How small can Lr¹²⁺ be?

The lawrencium ion Lr¹²⁺ has 91 electrons and a fixed nucleus, with H = Σᵢ(−½∇ᵢ² − 103/rᵢ) + W (continuum, nonrelativistic, atomic units), where W sums 1/rᵢⱼ over 4095 pairs. What do bounds on energies prove about ⟨Σrᵢ⟩, ⟨Σrᵢ²⟩ and ⟨Σ1/rᵢ²⟩ in an exact ground state, of energy E?

Bounds are rounded outwards (lower ones down, upper ones up), as are the two percentages that pin ⟨Σ1/rᵢ²⟩. The gap and percentages come from the printed numbers.

The Hartree–Fock determinant [Xe] 4f¹⁴ 5d¹⁰ 5f¹¹ 6s² ⁴I° gives E ≤ −33517. So for an observable A and any number t, a lower bound L on H + tA gives, in the ground state, t⟨A⟩ ≥ L − E ≥ L + 33517. Smearing the 91 electrons to Gaussians of width s lowers their repulsion, and their difference from a screening charge (charges q shaped like exp(−r²/a²)) has a positive Coulomb energy. Dropping that square gives Onsager's inequality W ≥ Σᵢu(rᵢ) − D, with u(r) = maxₛ[Σq erf(r/√(a² + s²))/r − 1/(√(2π)s)] and D = ΣΣqq′/√(π(a² + a′²)). That leaves independent electrons, whose lowest levels we add up. At t = 0, (q, a) = (3.2, 0.019), (13.2, 0.067), (34.8, 0.2), (39.3, 0.58) gives D ≤ 12260.30 (the unrounded sum of self-energies near 215, 1037, 2416, 1062 and cross terms near 684, 625, 245, 2457, 1003, 2515). At a few radii, with one term for each Gaussian and the smeared electron's self-energy last, adding the terms as rounded:

r | best s | u(r) | screened charge 103 − ru
0.01 | 0.011 | 154 + 218 + 196 + 76 − 36 = 608 | 96.9
0.03 | 0.016 | 97 + 203 + 194 + 76 − 25 = 545 | 86.7
0.1 | 0.034 | 32.0 + 124.1 + 179.0 + 75.6 − 11.7 = 399.0 | 63.1
0.3 | 0.081 | 10.7 + 44.0 + 110.3 + 69.6 − 4.9 = 229.7 | 34.1
1 | 0.30 | 3.20 + 13.20 + 34.80 + 38.11 − 1.33 = 87.98 | 15.0
3 | 1.2 | 1.07 + 4.40 + 11.59 + 13.08 − 0.33 = 29.81 | 13.6

Lower bounds on the filled levels of −½∇² − 103/r + u are 1s² −4711.59, 2s² −848.66, 2p⁶ −826.71, 3s² −229.77, 3p⁶ −218.27, 3d¹⁰ −196.15, 4s² −67.79, 4p⁶ −62.13, 4d¹⁰ −51.34, 4f¹⁴ −36.19, 5s² −21.25, 5p⁶ −18.84, 5d¹⁰ −14.45, 5f¹³ −8.96, so E ≥ −21756.36 − 12260.30 ≥ −34017. That gap, 500 or 1.5% of the upper bound's size, gets divided by t, so t can't be small, while a large t distorts the atom.

The virial theorem puts the kinetic energy at T ≤ 34017. Hardy's inequality gives ⟨Σ1/rᵢ²⟩ ≤ 8T ≤ 272136. Filling oscillator shells, 2 × 1.5 + 6 × 2.5 + 12 × 3.5 + 20 × 4.5 + 30 × 5.5 + 21 × 6.5 = 451.5, gives ⟨Σrᵢ²⟩ ≥ 451.5²/2T ≥ 2.9. Filling hydrogenic ones gives ⟨Σ1/rᵢ⟩ ≤ 2√((2/2 + 8/8 + 18/18 + 32/32 + 31/50)T) ≤ 793, so ⟨Σrᵢ⟩ ≥ 91²/793 ≥ 10.4. Adding tA to the one-electron potential, and refitting the screening, gives, around the best t:

A | t | L | ⟨A⟩
Σ1/rᵢ² | −0.015 | −34931 | ≤ 94267
Σ1/rᵢ² | −0.03 | −35985 | ≤ 82267
Σ1/rᵢ² | −0.07 | −39953 | ≤ 91943
Σ1/rᵢ² | 0.03 | −32492 | ≥ 34166
Σ1/rᵢ² | 0.07 | −30881 | ≥ 37657
Σ1/rᵢ² | 0.15 | −28498 | ≥ 33460
Σrᵢ | 70 | −31909 | ≥ 22.9
Σrᵢ | 150 | −29799 | ≥ 24.7
Σrᵢ | 300 | −26225 | ≥ 24.3
Σrᵢ² | 100 | −32628 | ≥ 8.8
Σrᵢ² | 200 | −31601 | ≥ 9.5
Σrᵢ² | 500 | −29238 | ≥ 8.5

With the term 200r², (q, a) = (2.2, 0.016), (9, 0.05), (25.3, 0.14), (54.2, 0.34) gives D ≤ 14842.54 and, per electron, the lower bounds 1s² −4659.79, 2s² −800.07, 2p⁶ −777.44, 3s² −184.68, 3p⁶ −172.96, 3d¹⁰ −150.38, 4s² −20.26, 4p⁶ −14.69, 4d¹⁰ −4.24, 4f¹⁴ 9.83, 5s² 48.88, 5p⁶ 51.63, 5d¹⁰ 56.39, 5f¹³ 61.47, so H + tA ≥ −16758.17 − 14842.54 ≥ −31601. Hence ⟨Σrᵢ²⟩ ≥ (−31601 + 33517)/200 ≥ 9.5.

With the term 150r, (q, a) = (2.3, 0.016), (8.9, 0.051), (27.6, 0.14), (52.2, 0.36) gives D ≤ 14768.96 and, per electron, the lower bounds 1s² −4656.07, 2s² −791.16, 2p⁶ −769.71, 3s² −168.19, 3p⁶ −157.10, 3d¹⁰ −135.89, 4s² 2.97, 4p⁶ 8.33, 4d¹⁰ 18.35, 4f¹⁴ 31.76, 5s² 70.22, 5p⁶ 72.90, 5d¹⁰ 77.68, 5f¹³ 83.29, so H + tA ≥ −15029.13 − 14768.96 ≥ −29799. Hence ⟨Σrᵢ⟩ ≥ (−29799 + 33517)/150 ≥ 24.7.

The term −0.03/r² lowers the effective l of s states to √(¼ − 0.06) − ½ = −0.064. Then (q, a) = (3.1, 0.017), (13.4, 0.065), (35.1, 0.2), (38.6, 0.58) gives D ≤ 12367.53 and, per electron, the lower bounds 1s² −5444.12, 2s² −925.54, 2p⁶ −846.05, 3s² −247.66, 3p⁶ −222.60, 3d¹⁰ −197.83, 4s² −73.03, 4p⁶ −63.52, 4d¹⁰ −51.98, 4f¹⁴ −36.55, 5s² −23.02, 5p⁶ −19.49, 5d¹⁰ −14.88, 6s² −9.44, 5f¹¹ −9.31, so H + tA ≥ −23616.59 − 12367.53 ≥ −35985. Hence ⟨Σ1/rᵢ²⟩ ≤ (−35985 + 33517)/(−0.03) ≤ 82267.

For comparison, per electron in the determinant's (not canonical) orbitals:

subshell | ⟨1/r²⟩ | ⟨r⟩ | ⟨r²⟩
1s | 21026 | 0.0147 | 0.000287
2s | 2407 | 0.0611 | 0.00437
2p | 805 | 0.0515 | 0.00320
3s | 576 | 0.151 | 0.0258
3p | 193 | 0.143 | 0.0234
3d | 114 | 0.123 | 0.0175
4s | 165 | 0.315 | 0.111
4p | 55.2 | 0.312 | 0.110
4d | 31.5 | 0.305 | 0.106
4f | 20.1 | 0.285 | 0.0937
5s | 46.2 | 0.628 | 0.439
5p | 15.1 | 0.649 | 0.471
5d | 7.95 | 0.695 | 0.545
5f | 4.00 | 0.818 | 0.768
6s | 11.5 | 1.26 | 1.76
sum over all 91 | 56733 | 36.0 | 24.8

So ⟨Σ1/rᵢ²⟩, of which 1s supplies 74%, is pinned between 66% and 146% of the determinant's value. The bound on ⟨Σrᵢ⟩ reaches 69% (from T alone, 29%), and that on ⟨Σrᵢ²⟩, of which 5f supplies 34%, reaches 38% (from T alone, 12%). Neither gets an upper bound, since for t < 0 the energy is unbounded below.